Cutting a C₂₃H₁₇ anion with four hexagons into fragments: lower bounds in the extended Hubbard model

The neutral parent is C₂₃H₁₇, with the SMILES C=Cc1ccc2ccc3c([CH]c4ccccc4)cccc3c2c1. Its 23 carbons, numbered in that order, have one π orbital each, and the 26 bonds are 1–2–…–17, 18–19–20–21–22–23, 3–23, 6–22, 9–21, 10–18 and 12–17. The Hamiltonian is H = −t Σ hᵢⱼ + U Σ nᵢ↑nᵢ↓ + V Σ (nᵢ − 1)(nⱼ − 1), where hᵢⱼ = Σσ (c†ᵢσ cⱼσ + h.c.) hops along a bond. Here t = 1, U = 4 and V = 1.5 on the bonds, so energies are in units of t.

We bound E₀, the lowest energy of this finite lattice model with 24 π electrons, using interacting pieces of at most six atoms.

Bounds are rounded outwards (lower ones down, upper ones up). Gaps and percentages come from the printed numbers.

From above, the best determinant found, which breaks spin symmetry with |n↑ − n↓| up to 0.68, gives −13.743 and a matrix-product state of bond dimension 300 gives E₀ ≤ −16.501, with a hopping energy of −28.6. For a lower bound, put xᵢ = nᵢ − 1 and qᵢ = xᵢ²/2. Since Σxᵢ = 1, the on-site terms equal 4Σqᵢ + 2, and any multiple μ(Σxᵢ − 1) can be subtracted. If H is cut into pieces, E₀ is at least the sum of their lowest eigenvalues, each taken over all electron numbers N and spins S (Anderson's bound).

Start with the bonds. Each term is shared equally among those of the 26 pieces that contain it. Here μ = 3, which leaves a constant of 5. Like pieces share a row.

piece | how many | N, S | energy ≥
−h₁₂ + 4q₁ + 2q₂ − 3x₁ − (3/2)x₂ + (3/2)x₁x₂ | 1 | 3, 1/2 | −1.781
−h₂₃ + 2q₂ + (4/3)q₃ − (3/2)x₂ − x₃ + (3/2)x₂x₃ | 13 | 2, 0 | −1.976
−h₄₅ + 2(q₄ + q₅) − (3/2)(x₄ + x₅) + (3/2)x₄x₅ | 8 | 2, 0 | −1.766
−h₆,₂₂ + (4/3)(q₆ + q₂₂) − (x₆ + x₂₂) + (3/2)x₆x₂₂ | 4 | 2, 0 | −2.086

So E₀ ≥ 5 − 1.781 − 13×1.976 − 8×1.766 − 4×2.086 = −44.941. The pieces' ground states disagree: ⟨q₂⟩ is 0.189 in {1, 2} but 0.254 in {2, 3} (the symmetry-averaged trial state has 0.146). Moving a little of a term to the piece where it contributes the higher energy raises the sum.

The next table tunes the shares, then adds a free-electron piece that spans the whole graph (its minimum is −Σ|one-electron levels|), and then lets overlapping pieces trade terms Sᵢ·Sⱼ, xᵢxⱼ and longer hops that cancel in the sum. Each entry has its own tuned μ. A piece that lies inside a larger one is dropped. A linking piece is a bond that those rings miss, with its neighbours if that makes at most six.

pieces | how many | atoms in each | equal | tuned | free piece | trades | gap/hopping energy | seconds
bonds | 26 | 2 | −44.87 | −44.20 | −26.48 | −26.48 | 35% | 6.6
stars (an atom and its neighbours) | 22 | 3–4 | −24.00 | −20.69 | −20.64 | −20.29 | 13% | 11
connected triples | 36 | 3 | −27.34 | −24.27 | −22.23 | −21.73 | 18% | 18
hexagons with linking pieces | 7 | 5–6 | −22.04 | −20.39 | −19.48 | −19.08 | 9.0% | 26
connected sets of four | 57 | 4 | −27.35 | −20.24 | −20.22 | −19.36 | 10% | 130
bonds with all their neighbours | 25 | 4–6 | −23.95 | −19.74 | −19.73 | −18.57 | 7.2% | 93

For the bonds with all their neighbours, the three steps remove 57%, 0.1% and 16% of the equal shares' gap.

Here is a whole certificate on the hexagons with linking pieces, with the shares from the column “tuned” rounded. Here μ = 1.1, which leaves a constant of 3.1. A piece's slack is its mean in the trial state less its bound.

piece | copies | N, S | energy ≥ | slack
−(h₁₂ + h₂₃) − 0.5h₃₄ − 0.3h₃,₂₃ + 4(q₁ + q₂) + 3q₃ + 0.5q₄ + 0.2q₂₃ − 1.1(x₁ + x₂) − 0.3x₃ − 0.1x₄ + 1.5(x₁x₂ + x₂x₃) + 0.8x₃x₄ + 0.7x₃x₂₃ | 1 | 4, 0 | −2.427 | 0.303
−0.5h₃₄ − 0.7h₃,₂₃ − (h₄₅ + h₅₆ + h₂₂,₂₃) − 0.4h₆,₂₂ + q₃ + 3.5q₄ + 4q₅ + 2q₆ + 1.6q₂₂ + 3.8q₂₃ − 0.8x₃ − x₄ − 1.1(x₅ + x₂₃) − 0.5x₆ − 0.7x₂₂ + 0.7x₃x₄ + 0.8(x₃x₂₃ + x₆x₂₂) + 1.5(x₄x₅ + x₅x₆ + x₂₂x₂₃) | 1 | 7, 1/2 | −4.437 | 0.807
−(h₆₇ + h₇₈ + h₈₉ + h₂₁,₂₂) − 0.6h₆,₂₂ − 0.7h₉,₂₁ + 2q₆ + 4(q₇ + q₈) + 2.6(q₉ + q₂₁) + 2.4q₂₂ − 0.6x₆ − 1.1(x₇ + x₈) − 0.8x₉ − 0.4(x₂₁ + x₂₂) + 1.5(x₆x₇ + x₇x₈ + x₈x₉ + x₂₁x₂₂) + 0.7x₆x₂₂ + x₉x₂₁ | 1 | 6, 0 | −5.149 | 1.617
−0.9(h₉,₁₀ + h₁₀,₁₁) − 0.6h₁₀,₁₈ − 0.1h₁₁,₁₂ + 0.6q₉ + 3.1q₁₀ + 1.8q₁₁ + 0.2q₁₂ + 0.3q₁₈ − 0.6(x₁₀ + x₁₁) − 0.2x₁₂ − 0.1x₁₈ + x₉x₁₀ + x₁₀x₁₁ + 0.8x₁₀x₁₈ + 0.4x₁₁x₁₂ | 1 | 6, 1 | −2.369 | 0.446
−0.1h₉,₁₀ − 0.3h₉,₂₁ − 0.4h₁₀,₁₈ − (h₁₈,₁₉ + h₁₉,₂₀ + h₂₀,₂₁) + 0.8q₉ + 0.7q₁₀ + 3.7q₁₈ + 4(q₁₉ + q₂₀) + 1.4q₂₁ − 0.3(x₉ + x₁₀) − x₁₈ − 1.1(x₁₉ + x₂₀) − 0.7x₂₁ + 0.5(x₉x₁₀ + x₉x₂₁) + 0.7x₁₀x₁₈ + 1.5(x₁₈x₁₉ + x₁₉x₂₀ + x₂₀x₂₁) | 1 | 6, 0 | −3.454 | 0.450
−0.1h₁₀,₁₁ − 0.9h₁₁,₁₂ − 0.6(h₁₂,₁₃ + h₁₂,₁₇) + 0.2(q₁₀ + q₁₃ + q₁₇) + 2.2q₁₁ + 2.8q₁₂ − 0.2x₁₀ − 0.5x₁₁ − 0.3x₁₂ + 0.5x₁₀x₁₁ + 1.1x₁₁x₁₂ + 0.6(x₁₂x₁₃ + x₁₂x₁₇) | 1 | 5, 1/2 | −1.990 | 0.330
−0.4(h₁₂,₁₃ + h₁₂,₁₇) − (h₁₃,₁₄ + h₁₄,₁₅ + h₁₅,₁₆ + h₁₆,₁₇) + q₁₂ + 3.8(q₁₃ + q₁₇) + 4(q₁₄ + q₁₅ + q₁₆) − 0.6x₁₂ − 1.1(x₁₃ + x₁₄ + x₁₅ + x₁₆ + x₁₇) + 0.9(x₁₂x₁₃ + x₁₂x₁₇) + 1.5(x₁₃x₁₄ + x₁₄x₁₅ + x₁₅x₁₆ + x₁₆x₁₇) | 1 | 6, 0 | −3.834 | 0.107

So E₀ ≥ 3.1 − 2.427 − 4.437 − 5.149 − 2.369 − 3.454 − 1.990 − 3.834 = −20.560. The slacks add up to 4.060, which is this certificate's gap up to rounding, and 40% of that lies in the piece on {6, 7, 8, 9, 21, 22}. The best entry in the table of all the cuts gives −18.57 ≤ E₀ ≤ −16.501.